Ground-state bootstrap of a soft mode with two components

On the whole of ℝ², with ħ = 1, H = ½(p_x² + p_y²) + V and
  V = −0.5(x² + y²) − 0.5(x² + y²)² + 0.25(x² + y²)³ + (x³ − 3xy²).
Bound the ground energy E₀ on both sides.

Bounds, including derived ones, are rounded outwards (lower ones down, upper ones up). Widths, growth factors and percentages come from the printed numbers.

Expanded, V = 0.25x⁶ + 0.75x⁴y² + 0.75x²y⁴ + 0.25y⁶ − 0.5x⁴ − x²y² − 0.5y⁴ + x³ − 3xy² − 0.5x² − 0.5y². The ground state is invariant under y → −y. The partial derivatives of V are
  V_x = 1.5x⁵ + 3x³y² + 1.5xy⁴ − 2x³ − 2xy² + 3x² − 3y² − x
  V_y = 1.5x⁴y + 3x²y³ + 1.5y⁵ − 2x²y − 2y³ − 6xy − y
Stationarity, ⟨[H, O]⟩ = 0, gives
  O = xp_x: ⟨p_x²⟩ = 1.5⟨x⁶⟩ + 3⟨x⁴y²⟩ + 1.5⟨x²y⁴⟩ − 2⟨x⁴⟩ − 2⟨x²y²⟩ + 3⟨x³⟩ − 3⟨xy²⟩ − ⟨x²⟩
  O = yp_y: ⟨p_y²⟩ = 1.5⟨x⁴y²⟩ + 3⟨x²y⁴⟩ + 1.5⟨y⁶⟩ − 2⟨x²y²⟩ − 2⟨y⁴⟩ − 6⟨xy²⟩ − ⟨y²⟩
  O = p_x: 1.5⟨x⁵⟩ + 3⟨x³y²⟩ + 1.5⟨xy⁴⟩ − 2⟨x³⟩ − 2⟨xy²⟩ + 3⟨x²⟩ − 3⟨y²⟩ − ⟨x⟩ = 0
So E₀ = ⟨ε⟩, with ε = x⁶ + 3x⁴y² + 3x²y⁴ + y⁶ − 1.5x⁴ − 3x²y² − 1.5y⁴ + 2.5x³ − 7.5xy² − x² − y².

Every state has ⟨O†O⟩ ≥ 0, and the ground state also has ⟨O†[H, O]⟩ ≥ 0, as O cannot lower its energy. For O = ∂_x + W, with a polynomial W, these are ⟨P⟩ ≥ 0 and ⟨N⟩ ≥ 0, where
  P = xV_x + W² − W_x, N = ½V_xx − 2WV_x + 0.5|∇W|², and likewise in the other variables.

From below:
  O = ∂_x − 0.5x + 0.4x² − 0.4y² + 0.6x³ + 0.6xy²: P₁ = 1.86x⁶ + 3.72x⁴y² + 1.86x²y⁴ + 0.48x⁵ − 0.48xy⁴ − 2.44x⁴ − 2.92x²y² + 0.16y⁴ + 2.6x³ − 2.6xy² − 2.55x² − 0.6y² − 0.8x + 0.5
  O = ∂_y − 0.5y − 0.9xy + 0.6x²y + 0.6y³: P₂ = 1.86x⁴y² + 3.72x²y⁴ + 1.86y⁶ − 1.08x³y² − 1.08xy⁴ − 1.79x²y² − 2.6y⁴ − 5.1xy² − 0.6x² − 2.55y² + 0.9x + 0.5
  ε − 0.5P₁ − 0.5P₂ = 0.07x⁶ + 0.21x⁴y² + 0.21x²y⁴ + 0.07y⁶ − 0.24x⁵ + 0.54x³y² + 0.78xy⁴ − 0.28x⁴ − 0.645x²y² − 0.28y⁴ + 1.2x³ − 3.65xy² + 0.575x² + 0.575y² − 0.05x − 0.5
This equals −2.14 + Σ vᵀGv, where the positive pivots of G's Gaussian elimination show that it is a sum of squares:
  v = (xy², x³, y², x², x, 1), G = [0.1326, 0.031, 0.198, −0.0018, −0.294, −0.326; 0.031, 0.07, 0.0598, −0.12, −0.291, 0.119; 0.198, 0.0598, 0.326, −0.0245, −0.5, −0.4875; −0.0018, −0.12, −0.0245, 0.302, 0.481, −0.464; −0.294, −0.291, −0.5, 0.481, 1.503, −0.025; −0.326, 0.119, −0.4875, −0.464, −0.025, 1.64], pivots ≈ 0.13, 0.063, 0.027, 0.074, 0.016, 0.049
  v = (y³, x²y, xy, y), G = [0.07, 0.0387, 0.192, −0.303; 0.0387, 0.148, 0.212, −0.331; 0.192, 0.212, 0.654, −0.999; −0.303, −0.331, −0.999, 1.55], pivots ≈ 0.070, 0.13, 0.039, 0.0022
Hence E₀ ≥ −2.14.

From above:
  O = ∂_x + 2.5x: N₃ = −7.5x⁶ − 15x⁴y² − 7.5x²y⁴ + 13.75x⁴ + 14.5x²y² + 0.75y⁴ − 15x³ + 15xy² + 2x² − y² + 3x + 2.625
  O = ∂_y + 2.5y: N₄ = −7.5x⁴y² − 15x²y⁴ − 7.5y⁶ + 0.75x⁴ + 14.5x²y² + 13.75y⁴ + 30xy² − x² + 2y² − 3x + 2.625
  −ε − 0.17N₃ − 0.17N₄ = 0.275x⁶ + 0.825x⁴y² + 0.825x²y⁴ + 0.275y⁶ − 0.965x⁴ − 1.93x²y² − 0.965y⁴ + 0.05x³ − 0.15xy² + 0.83x² + 0.83y² − 0.8925
This equals −1.1 + Σ vᵀGv:
  v = (xy², x³, y², x², x, 1), G = [0.325, 0.2275, 0, −0.022, −0.48, −0.032; 0.2275, 0.275, 0.022, 0, −0.51, 0.007; 0, 0.022, 0.055, 0.045, −0.043, −0.08; −0.022, 0, 0.045, 0.055, 0.018, −0.081; −0.48, −0.51, −0.043, 0.018, 0.992, 0; −0.032, 0.007, −0.08, −0.081, 0, 0.2075], pivots ≈ 0.33, 0.12, 0.051, 0.017, 0.0024, 0.032
  v = (y³, x²y, y), G = [0.275, 0.25, −0.51; 0.25, 0.37, −0.53; −0.51, −0.53, 0.99], pivots ≈ 0.28, 0.14, 0.013
Hence E₀ ≤ 1.1.

Give weight 1 to x and y and weight 3 to each momentum. Both conditions, for all O up to a total weight, and stationarity, for products of two such O, form a semidefinite program in the moments. Its least and greatest ⟨H⟩ bound E₀, and its duals are checked exactly. The width between the bounds is relative to the zero-point energy, E₀ − min V ≈ 3.92.

constraints | free moments | lower | upper | width | seconds
⟨V⟩ with position moments only | 15 | −4.5182 | none | — | 0.02
weight 3, without ⟨O†[H, O]⟩ ≥ 0 | 14 | −2.03 | none | — | 0.03
weight 3 (12 operators) | 19 | −2.03 | 0.85 | 0.73 | 0.06
weight 4 (21 operators) | 34 | −0.84 | −0.01 | 0.21 | 0.1
weight 5 (33 operators) | 52 | −0.680 | −0.23 | 0.11 | 0.3
weight 6 (51 operators) | 70 | −0.5988 | −0.41 | 0.048 | 0.9
weight 7 (75 operators) | 97 | −0.59541 | −0.560 | 0.0090 | 3
weight 8 (105 operators) | 130 | −0.5952722 | −0.5939 | 3.5×10⁻⁴ | 10
weight 9 (145 operators) | 161 | −0.59526626 | −0.5952646 | 4.2×10⁻⁷ | 45
weight 10 (195 operators) | 205 | −0.59526615 | −0.59526614 | 2.6×10⁻⁹ | 100

Trial states give E₀ ≤ −0.45 (Hartree product) and E₀ ≤ −0.59526594 (44 oscillator states a variable). The bootstrap's upper bound passes the first at weight 7.

With constraints left out at weight 7, each bound's distance from the opposite end of the best interval, [−0.59526615, −0.59526614], grows by the factor in brackets:

restriction | lower | upper
no product of two momenta | −0.5964 (×7.9) | −0.41 (×5.3)
⟨O†O⟩ only without momenta | −0.6012 (×41) | −0.44 (×4.4)
⟨O†O⟩ only to weight 6 | −0.5966 (×9.3) | −0.48 (×3.3)
no O of weight 7 acts on x | −0.5981 (×20) | −0.43 (×4.7)
no O of weight 7 acts on y | −0.5982 (×20) | −0.43 (×4.7)

The same constraints bound other means. The further columns are uncertified.

mean of | certified at weight 7 | a loose optimum at weight 3, without ⟨O†[H, O]⟩ ≥ 0 | Hartree product state
x | [−0.08, 0.08] | 0 within 10⁻⁴ | 0.65
x² | [0.868, 0.967] | 1.23 | 0.58
y² | [0.86, 0.97] | 1.23 | 1.33
x²y² | [0.531, 0.580] | 0.79 | 0.77
x⁴ | [1.52, 1.83] | 2.37 | 0.60
p_x² | [1.246, 1.335] | 1.24 | 1.65

The covariance of x² and y² is in [−0.41, −0.16], so they are anticorrelated. O = y + 0.31xy − 0.14x²y − 0.14y³ has zero mean, ⟨O[H, O]⟩ ≤ 0.2169 and ⟨O²⟩ ≥ 0.6049, so E₁ − E₀ ≤ 0.359 (diagonalization gives 0.263). A Gaussian with variances 0.14 and 0.13, centred at (0.66, −1.2), gives E₀ ≤ −0.205, above the best upper bound by 10% of the zero-point energy.